Making a bootstrap see the offset charge of a loop of three Josephson junctions

Superconducting islands 1 and 2 and the ground, 0, are joined by the junctions 1–0, 1–2 and 2–0. A junction of the default area, 1, has capacitance C and Josephson energy 1, in units of e²/2C. A further capacitance 0.5C joins 1–2. H = 4(n − g)ᵀc⁻¹(n − g) + V, where c is the capacitance matrix in units of C, nⱼ = −i ∂/∂φⱼ counts Cooper pairs, with no cut-off, the offset charges are g = (0.5, 0), and
  V = −cos φ₁ − cos φ₂ − cos(φ₁ − φ₂).
Bound the ground energy E₀.

Bounds, including those on the charging energy, ε and the shift, are rounded outwards (lower ones down, upper ones up). Gaps and percentages come from the printed numbers.

Here c = [2.5, −1.5; −1.5, 2.5], so the charging energy at g = 0 is 2.5n₁² + 3n₁n₂ + 2.5n₂². With the offsets it is 2.5n₁² + 3n₁n₂ + 2.5n₂² − 2.5n₁ − 1.5n₂ + 0.625. With uⱼ = exp(iφⱼ), n − g has the same commutators as n, so squares alone can't prove more than the ground energy at g = 0. But charges are integers, which makes each of these products P nonnegative:
  n₁(n₁ − 1), n₂(n₂ − 1), (n₁ + n₂)(n₁ + n₂ − 1), (n₁ − n₂)(n₁ − n₂ − 1)

Subtracting
  0.2n₁(n₁ − 1) + 0.7(n₁ + n₂)(n₁ + n₂ − 1)
leaves the charging energy 1.6n₁² + 1.6n₁n₂ + 1.8n₂² − 1.6n₁ − 0.8n₂ + 0.625, which is at least 0.225 for all real n. Its offset can only raise the energy, so E₀ ≥ 0.225 + min ε, where ε is the local energy of any exp F under 1.6n₁² + 1.6n₁n₂ + 1.8n₂² + V. Take
  F = 0.41 cos φ₁ + 0.36 cos φ₂ + 0.36 cos(φ₁ − φ₂)
  ∂₁F = −0.41 sin φ₁ − 0.36 sin(φ₁ − φ₂)
  ∂₂F = −0.36 sin φ₂ + 0.36 sin(φ₁ − φ₂)
  ε = −0.36776 − 0.4736 cos φ₁ − 0.47008 cos φ₂ + 0.13448 cos 2φ₁ + 0.11808 cos(φ₁ + φ₂) − 0.47008 cos(φ₁ − φ₂) + 0.11664 cos 2φ₂ + 0.11808 cos(2φ₁ − φ₂) + 0.1296 cos(φ₁ − 2φ₂) + 0.11664 cos(2φ₁ − 2φ₂)
A sum of squares proves ε ≥ −1.26, so E₀ ≥ −1.035. With more harmonics,
  F = 0.52 cos φ₁ + 0.46 cos φ₂ − 0.04 cos(φ₁ + φ₂) + 0.46 cos(φ₁ − φ₂) − 0.04 cos(2φ₁ − φ₂) − 0.04 cos(φ₁ − 2φ₂)
  ε = −0.60968 − 0.28392 cos φ₁ − 0.26192 cos φ₂ + 0.22368 cos 2φ₁ − 0.01312 cos(φ₁ + φ₂) − 0.26192 cos(φ₁ − φ₂) + 0.18676 cos 2φ₂ + 0.00352 cos 3φ₁ − 0.04992 cos(2φ₁ + φ₂) − 0.01312 cos(2φ₁ − φ₂) − 0.04784 cos(φ₁ + 2φ₂) − 0.01592 cos(φ₁ − 2φ₂) + 0.00448 cos 3φ₂ − 0.04992 cos(3φ₁ − φ₂) + 0.004 cos(2φ₁ + 2φ₂) + 0.18676 cos(2φ₁ − 2φ₂) − 0.05152 cos(φ₁ − 3φ₂) − 0.04784 cos(3φ₁ − 2φ₂) − 0.05152 cos(2φ₁ − 3φ₂) + 0.004 cos(4φ₁ − 2φ₂) + 0.00448 cos(3φ₁ − 3φ₂) + 0.00448 cos(2φ₁ − 4φ₂)
Now ε ≥ −1.14, so E₀ ≥ −0.915. On the charge states (0, 0), (0, 1), (1, −1), (1, 0), (2, −1),
  H = [0.625, −0.5, −0.5, −0.5, 0; −0.5, 1.625, 0, −0.5, 0; −0.5, 0, 1.625, −0.5, −0.5; −0.5, −0.5, −0.5, 0.625, −0.5; 0, 0, −0.5, −0.5, 3.625],
and the vector (0.94, 0.47, 0.52, 1, 0.19) gives E₀ ≤ −0.43.

Level L imposes ⟨O†O⟩ ≥ 0 on products of up to L of V's exponentials, or up to L − 1 and one charge, and ⟨O†PO⟩ ≥ 0 on products of up to L − 1. The duals are checked exactly. The gap is the distance to the best upper bound, relative to the shift E₀(g) − E₀(0) ≈ 0.125.

L | free moments | lower bound without P | with P | gap | seconds
1 | 20 | −1.10 | −1.05 | 3.2 | 0.03
2 | 98 | −0.8106 | −0.6807 | 0.21 | 0.4
3 | 248 | −0.7815 | −0.6577 | 0.026 | 7

A trial state with all |nⱼ| ≤ 15 gives E₀ ≤ −0.6544. At g = 0, the last bound without P and a similar trial state put E₀(0) in [−0.7815, −0.7795], so the shift lies in [0.1218, 0.1271]. At level 2 the heaviest term with P is about 0.96 O†PO, with P = (n₁ + n₂)(n₁ + n₂ − 1) and O ≈ 1 − 0.1u₁ − 0.1u₂ − 0.1u₂⁻¹ − 0.1u₁⁻¹, rounded to tenths and without any smaller terms.

kept at level 2 (selected cases) | lower bound | part of the full gain
no P | −0.8106 | 0%
only ⟨P⟩ ≥ 0 | −0.7945 | 12.4%
only single islands' P | −0.7438 | 51.4%
only P = n₁(n₁ − 1) | −0.7438 | 51.4%
only P = n₂(n₂ − 1) | −0.8106 | 0%
only P = (n₁ + n₂)(n₁ + n₂ − 1) | −0.7087 | 78.4%
everything | −0.6807 | 100%

The last optimum without P has ⟨n⟩ = g, and its least ⟨P⟩ is ⟨(n₁ + n₂)(n₁ + n₂ − 1)⟩ = −0.065, which no integer charge allows.

As the first offset varies:

g₁ | E₀, from level 2 and a trial state
0 | [−0.811, −0.779]
0.1 | [−0.808, −0.769]
0.2 | [−0.784, −0.740]
0.3 | [−0.742, −0.702]
0.4 | [−0.699, −0.668]